20 free fermions in a polyomino of 13 squares

· · A · ·
B C D E F
G H I J ·
· K L M ·

A to M are unit squares. Spinless fermions fill the lowest 20 levels λₙ of the continuum −∇² in their union, which has hard walls. Bound each level and the total energy. Do these levels obey Pólya's conjecture?

Bounds are rounded outwards (lower ones down, upper ones up), and the levels' ratios to Pólya's bound are rounded down. Gaps and percentages come from the printed bounds.

With area 13, the Li–Yau bound on the sum is 2π×20²/13 ≥ 193.3. Cutting the region into rectangles, and freeing each side that isn't entirely wall, lowers every level. A rectangle's levels are π² times the sum of (half-waves/length)² along x and y:

piece | size | hard on | levels/π²
A | 1×1 | left, right, top | 1 + (1/2)² = 5/4; too high: 1 + (3/2)² = 13/4
BG | 1×2 | left, bottom, top | (1/2)² + (1/2)² = 1/2; (1/2)² + 1 = 5/4; too high: (1/2)² + (3/2)² = 5/2
CDEHIJKLM | 3×3 | bottom | 0 + (1/6)² = 1/36; (1/3)² + (1/6)² = 5/36; 0 + (1/2)² = 1/4; (1/3)² + (1/2)² = 13/36; (2/3)² + (1/6)² = 17/36; 0 + (5/6)² = 25/36; (2/3)² + (1/2)² = 25/36; (1/3)² + (5/6)² = 29/36; 1 + (1/6)² = 37/36; (2/3)² + (5/6)² = 41/36; 1 + (1/2)² = 5/4; 0 + (7/6)² = 49/36; (1/3)² + (7/6)² = 53/36; 1 + (5/6)² = 61/36; (2/3)² + (7/6)² = 65/36; (4/3)² + (1/6)² = 65/36; too high: (4/3)² + (1/2)² = 73/36
F | 1×1 | right, bottom, top | (1/2)² + 1 = 5/4; too high: (3/2)² + 1 = 13/4

Hard partitions raise every level:

piece | size | levels/π²
A, F | 1×1 | 1 + 1 = 2; too high: 1 + 2² = 5
BG | 1×2 | 1 + (1/2)² = 5/4; 1 + 1 = 2; too high: 1 + (3/2)² = 13/4
CDEHIJKLM | 3×3 | (1/3)² + (1/3)² = 2/9; (1/3)² + (2/3)² = 5/9; (2/3)² + (1/3)² = 5/9; (2/3)² + (2/3)² = 8/9; (1/3)² + 1 = 10/9; 1 + (1/3)² = 10/9; (2/3)² + 1 = 13/9; 1 + (2/3)² = 13/9; (1/3)² + (4/3)² = 17/9; (4/3)² + (1/3)² = 17/9; 1 + 1 = 2; (2/3)² + (4/3)² = 20/9; (4/3)² + (2/3)² = 20/9; 1 + (4/3)² = 25/9; (4/3)² + 1 = 25/9; (1/3)² + (5/3)² = 26/9; (5/3)² + (1/3)² = 26/9; too high: (2/3)² + (5/3)² = 29/9

Crouzeix–Raviart levels μₙ on triangles of diameter at most h give 1/λₙ ≤ 1/μₙ + (0.1893h)² (Liu). This proves λ₂₃ ≥ 28.4, which lets the Lehmann–Goerisch method turn 22 piecewise polynomial Ritz functions into lower bounds. Level by level, there are four lower bounds and two upper ones:

n | ≥ cut | ≥ enclosing 5×4 box | ≥ Liu | ≥ Lehmann | ≤ Ritz | ≤ partitioned
1 | 0.27 | 1.01 | 1.84 | 1.8588 | 1.8589 | 2.20
2 | 1.37 | 2.19 | 4.02 | 4.0524 | 4.0525 | 5.49
3 | 2.46 | 2.86 | 4.92 | 4.9751 | 4.9752 | 5.49
4 | 3.56 | 4.04 | 6.68 | 6.7299 | 6.7300 | 8.78
5 | 4.66 | 4.16 | 8.08 | 8.1851 | 8.1852 | 10.97
6 | 4.93 | 5.94 | 9.50 | 9.6229 | 9.6231 | 10.97
7 | 6.85 | 6.02 | 10.69 | 10.8140 | 10.8141 | 12.34
8 | 6.85 | 6.93 | 11.21 | 11.3795 | 11.3796 | 14.26
9 | 7.95 | 7.13 | 12.56 | 12.7079 | 12.7080 | 14.26
10 | 10.14 | 8.78 | 14.22 | 14.4352 | 14.4354 | 18.65
11 | 11.24 | 9.10 | 14.87 | 15.0823 | 15.0825 | 18.65
12 | 12.33 | 10.26 | 15.24 | 15.5001 | 15.5003 | 19.74
13 | 12.33 | 10.48 | 17.19 | 17.4561 | 17.4564 | 19.74
14 | 12.33 | 11.44 | 18.48 | 18.7762 | 18.7767 | 19.74
15 | 12.33 | 11.86 | 19.35 | 19.7391 | 19.7393 | 19.74
16 | 13.43 | 12.33 | 20.03 | 20.4518 | 20.4528 | 21.94
17 | 14.53 | 13.42 | 20.92 | 21.3222 | 21.3232 | 21.94
18 | 16.72 | 14.82 | 22.89 | 23.3809 | 23.3845 | 27.42
19 | 17.82 | 15.42 | 23.97 | 24.5481 | 24.5519 | 27.42
20 | 17.82 | 15.81 | 24.88 | 25.4992 | 25.5048 | 28.52

Below, bracketing sums the cut and partitioned columns, and the finer Liu row and the last row sum theirs. The other rows are separate runs. Rows with a polynomial degree use Lehmann–Goerisch and Ritz, on meshes that are plain or graded towards the re-entrant corners. Liu's totals are compared with the last upper bound.

method | size | total ≥ | total ≤ | gap/upper | time
bracketing | 4 and 4 pieces | 189 | 329 | 43% | –
Liu, h = 0.50 | 294 edges | 226.2 | – | 21% | 70 ms
Liu, h = 0.13 | 4920 edges | 281.5 | – | 1.8% | 0.8 s
degree 2 | 87 functions | no bound, as Ritz value 22 is 32.84 | 317.7 | – | 6 ms
degree 3 | 208 functions | 267 | 289 | 7.6% | 20 ms
degree 3, graded | 616 functions | 276 | 288 | 4.2% | 50 ms
degree 5, graded | 2926 functions | 286.516 | 286.535 | 0.0066% | 0.2 s

Pólya's λₙ ≥ 4πn/13 holds for all 20: in order, the levels are at least 1.92, 2.09, 1.71, 1.74, 1.69, 1.65, 1.59, 1.47, 1.46, 1.49, 1.41, 1.33, 1.38, 1.38, 1.36, 1.32, 1.29, 1.34, 1.33, 1.31 times as high. Summed, it would give 202.9, or 71% of the last upper bound.